Charge transfer with three strictly correlated electrons on 9 sites of a simple cubic lattice

A finite lattice model has three electrons, at most one per site. The sites are A (0,0,0), B (0,1,0), C (0,0,1), D (2,0,0), E (3,0,0), F (2,1,0), G (2,0,1), H (3,0,1), J (2,1,1). The Coulomb pair energy 60/r is rounded to w = 60, 42, 35, 30, 27, 24, 20, 19, 18 at squared distances r² = 1, 2, 3, 4, 5, 6, 9, 10, 11. For 0 ≤ x ≤ 0.8 the mean occupations are ρ = A 0.2, B 0.1, C 0.2, D 0.8 − x, E x, F 0.5, G 0.5, H 0.2, J 0.5. A plan is a mixture of configurations (lists of occupied sites) with these means, and V(x) is the least mean repulsion of any plan.

The pair energies are
   B  C  D  E  F  G  H  J
A 60 60 30 20 27 27 19 24
B    42 27 19 30 24 18 27
C       27 19 24 30 20 27
D          60 60 60 42 42
E             42 42 60 35
F                42 35 60
G                   60 60
H                      42

Lower bounds. For a potential u on the sites, let c be the least of repulsion minus summed u over the 84 configurations. Averaging over a plan gives V(x) ≥ c + Σ u_i ρ_i(x), a line of slope u_E − u_D. Each u below is optimal at the stated x, and a configuration that attains c is in brackets.
1. At x = 0, u = (0, 0, 0, 66, 30, 51, 55, 30, 40) has c = 96 − 106 = −10 (ADJ) and Σuρ = 131.8 − 36x, so V ≥ 121.8 − 36x.
2. At x = 0.8, u = (0, 2, 2, 41, 32, 43, 55, 38, 51) has c = 79 − 83 = −4 (AEJ) and Σuρ = 115.5 − 9x, so V ≥ 111.5 − 9x.
3. Lines 1 and 2 cross at x ≈ 0.38, where u = (0, 0, 0, 47, 30, 41, 47, 30, 41) has c = 96 − 88 = 8 (ADJ) and Σuρ = 108.1 − 17x, so V ≥ 116.1 − 17x.
4. Lines 2 and 3 cross at x ≈ 0.58, where u = (0, 2, 2, 47, 32, 43, 49, 32, 45) has c = 79 − 77 = 2 (AEJ) and Σuρ = 113.1 − 15x, so V ≥ 115.1 − 15x.

Upper bounds. At both ends, and wherever the highest line changes, a plan attains it:
x = 0: 0.3 DFG + 0.2 ADJ + 0.2 CFG + 0.2 DHJ + 0.1 BDJ costs 0.3·162 + 0.2·96 + 0.2·96 + 0.2·126 + 0.1·96 = 121.8.
Lines 1 and 3, x = 5.7/19 = 0.3: 0.3 EFG + 0.2 ADJ + 0.2 CFG + 0.2 DHJ + 0.1 BDJ costs 0.3·126 + 0.2·96 + 0.2·96 + 0.2·126 + 0.1·96 = 111.
Lines 3 and 4, x = 1/2 = 0.5: 0.3 EFG + 0.2 AEJ + 0.2 CFG + 0.2 DHJ + 0.1 BDJ costs 0.3·126 + 0.2·79 + 0.2·96 + 0.2·126 + 0.1·96 = 107.6.
Lines 4 and 2, x = 3.6/6 = 0.6: 0.3 EFG + 0.2 AEJ + 0.2 CFG + 0.2 DHJ + 0.1 BEJ costs 0.3·126 + 0.2·79 + 0.2·96 + 0.2·126 + 0.1·81 = 106.1.
x = 0.8: 0.5 EFG + 0.2 AHJ + 0.2 CEJ + 0.1 BEJ costs 0.5·126 + 0.2·85 + 0.2·81 + 0.1·81 = 104.3.
Mixing neighbouring plans attains it in between, so V is exact throughout. Its greatest sag below its end-to-end chord is 4.24, and relative to that the largest gap was 37% with 2 lines and 3.5% with 3.

At a kink two potentials are optimal, so their difference stops a combination of counts n from fluctuating:
x | slope | in every optimal plan
0.3 | −36 → −17 | n(J) − 8n(G) − 10n(F) − 19n(D) = −18, and also n(DF) = 1
0.5 | −17 → −15 | n(J) − n(AD) = 0
0.6 | −15 → −9 | n(GHJ) − n(D) = 1
For any bias b between −36 and −17, V(x) − bx is least at x = 0.3.